One electron on the bare nuclei of C₂H₅F₂N (SMILES CNC(F)F)

The 10 nuclei of C₂H₅F₂N are fixed by this idealized Z-matrix, in bohr and degrees:
C1
N2 C1 2.75
C3 N2 2.75 C1 111
F4 C3 2.55 N2 108 C1 −175
F5 C3 2.55 N2 109 C1 −60
H6 C1 2.05 N2 112 C3 60
H7 C1 2.05 N2 111 C3 −60
H8 C1 2.05 N2 109 C3 180
H9 N2 1.9 C1 109 H6 −55
H10 C3 2.05 N2 114 C1 65
One nonrelativistic electron in ℝ³ has H = −½Δ − Σ Zᵢ/rᵢ in atomic units. We enclose the deepest levels of this ion, C₂H₅F₂N⁴¹⁺.

Bounds are rounded outwards (lower ones down, upper ones up). Percentages come from the printed numbers.

Near a nucleus Z, the other 9 attract by Φ + U₁ + U₂ + …, where the multipole Uₗ has the angular mean square (Mₗrˡ)²/(2l+1), so M₁ is the field. Its 1s level should be near e = −Z²/2 − Φ. Distances are shown rounded, but all sums use them unrounded.
C1: Φ = 7/2.75 + 6/4.53 + 9/6.73 + 9/5.20 + 3×1/2.05 + 1/3.82 + 1/5.19 ≈ 8.854, so e ≈ −26.854. The fields, 0.93 from N2, 0.33 from F5, 0.29 from C3, 0.24 from H6 and 5 more, combine to M₁ = 1.46; M₂ = 0.320 and M₃ = 0.224.
N2: Φ = 2×6/2.75 + 9/4.29 + 9/4.32 + 1/3.999 + 1/3.98 + 1/3.93 + 1/1.9 + 1/4.04 ≈ 10.077, so e ≈ −34.577. The fields, 0.79 from C1, 0.79 from C3, 0.49 from F4, 0.48 from F5 and 5 more, combine to M₁ = 1.47; M₂ = 0.387 and M₃ = 0.228.
C3: Φ = 6/4.53 + 7/2.75 + 2×9/2.55 + 1/5.06 + 1/5.03 + 1/6.30 + 1/3.72 + 1/2.05 ≈ 12.240, so e ≈ −30.240. The fields, 1.4 from F4, 1.4 from F5, 0.93 from N2, 0.29 from C1 and 5 more, combine to M₁ = 1.18; M₂ = 0.379 and M₃ = 0.458.
F4: Φ = 6/6.73 + 7/4.29 + 6/2.55 + 9/4.08 + 1/7.34 + 1/7.40 + 1/8.21 + 1/4.55 + 1/3.73 ≈ 7.963, so e ≈ −48.463. The fields, 0.92 from C3, 0.54 from F5, 0.38 from N2, 0.13 from C1 and 5 more, combine to M₁ = 1.94; M₂ = 0.504 and M₃ = 0.150.
F5: Φ = 6/5.20 + 7/4.32 + 6/2.55 + 9/4.08 + 1/4.66 + 1/5.94 + 1/7.06 + 1/4.58 + 1/3.81 ≈ 8.340, so e ≈ −48.840. The fields, 0.92 from C3, 0.54 from F4, 0.38 from N2, 0.22 from C1 and 5 more, combine to M₁ = 1.92; M₂ = 0.476 and M₃ = 0.145.

Cutting space into disjoint balls and their exterior, with Neumann conditions, lowers every level. For a nucleus alone in a ball of radius d, the slopes of hydrogen's regular s and p solutions at Zd give floors, in units of Z²: F (d = 1.1) has its first two levels above −0.501×81 and −0.142×81; N (d = 0.8) has its first two levels above −0.503×49 and −0.181×49; C (d = 0.8) has its first two levels above −0.509×36 and −0.193×36; H (d = 0.5) has no level under −3.056. In C3's ball the others attract by at most Σ Z/(distance − 0.8) ≈ 6/3.73 + 7/1.95 + 2×9/1.75 + 1/4.26 + 1/4.23 + 1/5.50 + 1/2.92 + 1/1.25, which rounds up to 17.3. The exterior's potential is harmonic, so it is lowest on some ball's surface. For each ball, here are that attraction, the floors under its first two levels, and the floor under the potential on its surface.
ball | others | first | second | surface
C1 | 11.8 | −30.2 | −18.8 | −19.3
N2 | 13.5 | −38.2 | −22.4 | −22.3
C3 | 17.3 | −35.7 | −24.3 | −24.8
F4 | 11.6 | −52.2 | −23.2 | −19.8
F5 | 12.2 | −52.8 | −23.8 | −20.4
H9 (the worst H) | 14.1 | −17.2 | – | −16.1
So at most 5 levels lie under ρ = −24.8, set by C3's surface, and the ground energy is at least −52.8, against −882 for the united atom.

With that count, Temple's lower bound lies about σ²/(−24.8 − e) under the energy of a trial function with variance σ². A plain 1s has σ² ≈ M₁²/Z² + 9M₂²/2Z⁴ + 45M₃²/Z⁶. The factor 1 + Σ Uₗ(1/(lZ²) + r/((l+1)Z)), over l ≤ L, cancels those multipoles and gains about 9M₁²/4Z⁴ + 15M₂²/2Z⁶ + 525M₃²/8Z⁸.
C1: σ² ≈ 1.46²/36 + 0.320²/288 + 0.224²/1037 ≈ 0.060, and with every remainder bounded it is at most 0.061, costing 0.061/2.05 = 0.030. Polarizing gains 0.0037 + 1.6×10⁻⁵ + 2.0×10⁻⁶, and leaves σ² ≤ 0.00084, 0.00021, 0.00015 for L = 1, 2, 3.
N2: σ² ≈ 1.47²/49 + 0.387²/534 + 0.228²/2614 ≈ 0.044, and with every remainder bounded it is at most 0.045, costing 0.045/9.78 = 0.0046. Polarizing gains 0.0020 + 9.5×10⁻⁶ + 5.9×10⁻⁷, and leaves σ² ≤ 0.00036, 6.1×10⁻⁵, 3.6×10⁻⁵ for L = 1, 2, 3.
C3: σ² ≈ 1.18²/36 + 0.379²/288 + 0.458²/1037 ≈ 0.039, and with every remainder bounded it is at most 0.041, costing 0.041/5.44 = 0.0075. Polarizing gains 0.0024 + 2.3×10⁻⁵ + 8.2×10⁻⁶, and leaves σ² ≤ 0.00071, 0.00034, 8.8×10⁻⁵ for L = 1, 2, 3.
F4: σ² ≈ 1.94²/81 + 0.504²/1458 + 0.150²/11810 ≈ 0.047, and with every remainder bounded it is at most 0.047, costing 0.047/23.7 = 0.0020. Polarizing gains 0.0013 + 3.6×10⁻⁶ + 3.4×10⁻⁸, and leaves σ² ≤ 0.00025, 1.6×10⁻⁵, 1.3×10⁻⁵ for L = 1, 2, 3.
F5: σ² ≈ 1.92²/81 + 0.476²/1458 + 0.145²/11810 ≈ 0.046, and with every remainder bounded it is at most 0.046, costing 0.046/24.0 = 0.0019. Polarizing gains 0.0013 + 3.2×10⁻⁶ + 3.2×10⁻⁸, and leaves σ² ≤ 0.00023, 1.5×10⁻⁵, 1.2×10⁻⁵ for L = 1, 2, 3.

Lehmann's method treats the 5 functions together: if (H−λ)(H−ρ) is negative on the span of m of them, m levels lie between λ and ρ. Terms between sites are bounded by Cauchy–Schwarz. This and Ritz's upper bounds take 0.6 s of interval arithmetic. The table has each level's enclosure without polarization, its widths before rounding as L grows, and the best enclosure.
level | near | L=0 | widths at L=1, 2, 3 | best | width/Φ
1 | F5 | [−48.8423, −48.8403] | 9×10⁻⁶, 5×10⁻⁷, 4×10⁻⁷ | [−48.8416472, −48.8416467] | 6×10⁻⁶%
2 | F4 | [−48.4654, −48.4634] | 1×10⁻⁵, 6×10⁻⁷, 5×10⁻⁷ | [−48.4647089, −48.4647083] | 8×10⁻⁶%
3 | N2 | [−34.5813, −34.5766] | 4×10⁻⁵, 6×10⁻⁶, 3×10⁻⁶ | [−34.578719, −34.578715] | 4×10⁻⁵%
4 | C3 | [−30.2470, −30.2395] | 0.0001, 6×10⁻⁵, 2×10⁻⁵ | [−30.24204, −30.24201] | 0.0002%
5 | C1 | [−26.884, −26.854] | 0.0004, 0.0001, 6×10⁻⁵ | [−26.85782, −26.85775] | 0.0008%

The F levels spread over at least 0.376, from F5 up to F4. The C levels spread over at least 3.38, from C3 up to C1. To more digits C1's e is in [−26.8540060, −26.8540059], so level 5 lies between 0.00374 and 0.00382 below it. The balls' −52.8 was 8.1% too low.